Free energy of a spin-1/2 Heisenberg cluster on an open chain of 8

Quantum spins a, b, c, d, e, f, g, h of size 1/2 have H = ΣJ S·S′ = a·b + c·d + e·f + g·h − (b·c + d·e + f·g). With ħ and Boltzmann's constant 1, bound F = −T ln Z at T = 1.

Bounds are rounded outwards (lower ones down, upper ones up), and the gaps between them come from the printed numbers.

There are 2⁸ = 256 states. With X = S(S + 1) = 3/4, the means mₙ of Hⁿ over them are m₁ = 0, m₂ = ΣJ²XX′/3 = (4×(3/4)² + 3×(3/4)²)/3 = 21/16 and, with no triangles, m₃ = −ΣJ³XX′/6 = −(4×(3/4)² − 3×(3/4)²)/6 = −3/32. Exact integer traces give the next ones as 1137/256, −285/256, 90309/4096, −96117/8192.

Adding angular momenta, a·b ≥ −3/4, −b·c ≥ −1/4, c·d ≥ −3/4, −d·e ≥ −1/4, e·f ≥ −3/4, −f·g ≥ −1/4 and g·h ≥ −3/4, so H ≥ −15/4. Likewise a·b ≤ 1/4, −b·c ≤ 3/4, c·d ≤ 1/4, −d·e ≤ 3/4, e·f ≤ 1/4, −f·g ≤ 3/4 and g·h ≤ 1/4, so H ≤ 13/4.

Z/256 is the mean over the spectrum of φ(x) = exp(−x), whose derivatives alternate in sign. A Gauss, Radau or Lobatto rule replaces the spectrum by a few weighted nodes with the same first K moments. It fixes none, one or both of those two ends as nodes, and the others are the roots of an orthogonal polynomial. By Hermite's remainder it overestimates Z if it has a node at −15/4, and otherwise underestimates it.
K = 2: Radau gives (7/82) φ(−15/4) + (75/82) φ(7/20) ≈ 3.630 + 0.645, so F ≥ −6.998.
   Radau gives (169/190) φ(−21/52) + (21/190) φ(13/4) ≈ 1.3321 + 0.0043, so F ≤ −5.835.
K = 3: Lobatto gives (177/4004) φ(−15/4) + 0.8906 φ(−3/58) + 0.06518 φ(13/4) ≈ 1.8797 + 0.9379 + 0.0025, so F ≥ −6.582.
   Gauss, from the roots of 112x² + 8x − 147, gives 0.48442 φ((−1 − √1030)/28) + 0.5156 φ((−1 + √1030)/28) ≈ 1.580 + 0.170, so F ≤ −6.104.
K = 4: Radau, from the roots of 3728x² − 2048x − 4083, gives (135/9337) φ(−15/4) + 0.5928 φ(−0.8073) + 0.3927 φ(1.357) ≈ 0.615 + 1.329 + 0.101, so F ≥ −6.261.
   Radau, from the roots of 944x² + 736x − 969, gives 0.34833 φ(−1.4754) + 0.6280 φ(0.6957) + (5/211) φ(13/4) ≈ 1.523 + 0.313 + 0.001, so F ≤ −6.153.
K = 5: Lobatto, from the roots of 76368x² + 10888x − 80907, gives 0.008353 φ(−15/4) + 0.4630 φ(−1.103) + 0.5137 φ(0.9605) + 0.01494 φ(13/4) ≈ 0.355 + 1.395 + 0.197 + 0.001, so F ≥ −6.212.
   Gauss, from the roots of 2160x³ + 536x² − 7271x − 501, gives 0.17404 φ(−1.930) + 0.610143 φ(−0.0686525) + 0.21582 φ(1.751) ≈ 1.199 + 0.654 + 0.037, so F ≤ −6.181.
K = 6: Radau, from the roots of x³ − 0.6064x² − 2.897x + 0.7040, gives 0.003736 φ(−15/4) + 0.2707 φ(−1.552) + 0.5697 φ(0.2359) + 0.1559 φ(1.923) ≈ 0.159 + 1.278 + 0.450 + 0.023, so F ≥ −6.193.
   Radau, from the roots of x³ + 1.1763x² − 2.6426x − 1.1847, gives 0.11561 φ(−2.1493) + 0.5522 φ(−0.4011) + 0.3250 φ(1.374) + 0.007179 φ(13/4) ≈ 0.992 + 0.825 + 0.082 + 0.0003, so F ≤ −6.186.

Twenty traces took 0.02 s. Gaps are relative to −T ln 256 − F, which is 0.644 at the last row's midpoint, and K = 11 is skipped.
K | F ≥ | F ≤ | gap
6 | −6.1921 | −6.1865 | 0.87%
7 | −6.1896 | −6.1883 | 0.20%
8 | −6.18885 | −6.18864 | 0.033%
9 | −6.188760 | −6.188725 | 0.0054%
10 | −6.1887381 | −6.1887335 | 0.00071%
12 | −6.188735737 | −6.188735669 | 1.1×10⁻⁵%
For the lower bound at K = 6, the floor −3.23 from a certified diagonalization gives −6.1907.

Lieb's coherent-state bounds put Z/256 between those of classical spins of lengths S and S + 1. On this tree they are products of sinh(u)/u over bonds, where u is |J|/T times the two lengths. The shorter spins have u = 1/4 (×7) and the longer ones 9/4 (×7), so −10.69 ≤ F ≤ −5.61.

The susceptibility has χT = tr M²e^(−H/T)/Z, with M = ΣSᶻ. The same rules bound that trace, on the spectrum weighted by M², and it is divided by the opposite bound on Z. The mean of M² over all states is ΣX/3 = 2, that of M²H is (2/9)ΣJXX′ = 1/8, and higher powers of H give 29/16, 31/128, 69/16, 1341/2048. With K = 12:
T | F ≥ | F ≤ | χT ≥ | χT ≤
4 | −22.346 | −22.345 | 1.943 | 1.944
2 | −11.419 | −11.418 | 1.841 | 1.842
1 | −6.189 | −6.188 | 1.543 | 1.544
1/2 | −3.962 | −3.960 | 0.889 | 0.890
1/4 | −3.32 | −3.29 | 0.19 | 0.23